Ground-state energy of a 1:2 mixture of parallel dipoles with Z = 1 and 26 in 2 dimensions

Classical parallel dipoles of the species P and Q, with moments Z = 1 and 26, fill a plane in the proportions 1:2. The pair energy is Z_i Z_j/r³. The dipoles are normal to the plane, and there is one per unit area on average. Bound E₀, the infimum of the energy per formula unit PQ₂ over all periodic arrangements, with any cell.

Bounds are rounded outwards (lower ones down, upper ones up). Gaps and other differences come from the printed bounds.

Write 1/r³ = (2/√π) ∫ √τ exp(−τr²) dτ. Each Gaussian is nonnegative and so is its transform, so it contributes at least the larger of 0 and ½[(2809/3)π/τ − 1353], from the mean density and ΣZ² = 1353. They cross at τ = (2809/4059)π. Integrating gives Onsager's smearing bound, E₀ ≥ (4π/3) × 1353 × (2809/4059)^(3/2) ≥ 3262.

A crystal with the energy ε per particle at density 1 has ερ^(3/2) at density ρ. Coexisting crystals at equal pressure then have the mean energy ⟨ε^(2/5)⟩^(5/2), so the table gives ε^(2/5). It has the pure crystals and the best compounds tried (overall or for this composition), whose free parameters are tuned within a range.
formula | structure type | if unmixed | change | value, at most
P | triangular | – | – | 1.816362
Q | triangular | – | – | 24.613934
PQ | checkerboard | 13.215148 | −0.15 | 13.060725
PQ₂ | double rows (b/a = 3.76) | 17.014743 | −0.10 | 16.912679
PQ₂ | snub square | 17.014743 | −0.10 | 16.915145
PQ₂ | Lieb | 17.014743 | −0.045 | 16.969489
P₂Q | centred honeycomb | 9.415553 | −0.21 | 9.201413
P₂Q | double rows (b/a = 2) | 9.415553 | −0.21 | 9.203877
P₃Q | centred kagome | 7.515755 | −0.16 | 7.358213
P₄Q | squares in squares | 6.375876 | −0.22 | 6.158724
P₆Q | triangles in triangles | 5.073158 | −0.22 | 4.851673
The lowest combination with the right composition is (3/2) Q + (1/2) P₂Q, with E ≤ 3526.40. Here P₂Q is p6mm with a = 1.373, Q at (0, 0), P at (1/3, 2/3).

More generally, replace each pair energy by a smooth h_ij(r) that is no larger. If the matrix of Fourier transforms ĥ_ij(k) is positive semidefinite, the sum of h over all pairs and self-pairs is a sum of squares over k, so keeping k = 0 alone gives E₀ ≥ [Σ n_i n_j ĥ_ij(0)/3 − Σ n_i h_ii(0)]/2, where n = 1, 2. A semidefinite program takes h_ij as a Gaussian-smoothed pair energy plus a polynomial in r² times a Gaussian, and interval arithmetic verifies it. Its dual is the relaxed optimum, a set of neighbour shells (uncertified, and counted only above 0.02 neighbours) that no crystal need have. The table has the nearest shell of each kind of pair. Gaps are relative to the size of the upper bound.
method | P around P | Q around P | Q around Q | lower bound | gap | seconds (per Gaussian width)
Gaussians | – | – | – | 3262 | 7.5% | –
degree 3 | 1.37 at 0.54 | 3.61 at 0.86 | 6.4 at 1.33 | 3505.6 | 0.59% | 0.3
degree 7 | 4.04 at 1.72 | 3.59 at 0.84 | 5.75 at 1.30 | 3518.91 | 0.21% | 0.4
degree 15 | 1.62 at 1.60 | 3.51 at 0.84 | 5.75 at 1.30 | 3519.57 | 0.19% | 1.0
degree 25 | 1.73 at 1.67 | 3.51 at 0.84 | 5.75 at 1.30 | 3519.61 | 0.19% | 1.6
So 3519.61 ≤ E₀ ≤ 3526.40. For comparison, Q has 6 Q around Q at 1.30; P₂Q has 3 P around P at 0.79, 3 Q around P at 0.79 and 6 Q around Q at 1.37.

Do the species mix? For one species with Z = 1 at density 1, the same method proves an energy ε of at least 4.4463725 per particle. By scaling, a fully separated state, whatever its crystals, has E ≥ 3[Σ n (Z²ε)^(2/5)/3]^(5/2) ≥ 3582.48, and the pure crystals above give E ≤ 3582.49. The combination above is lower, so mixing saves between 56.08 and 62.88 per formula unit.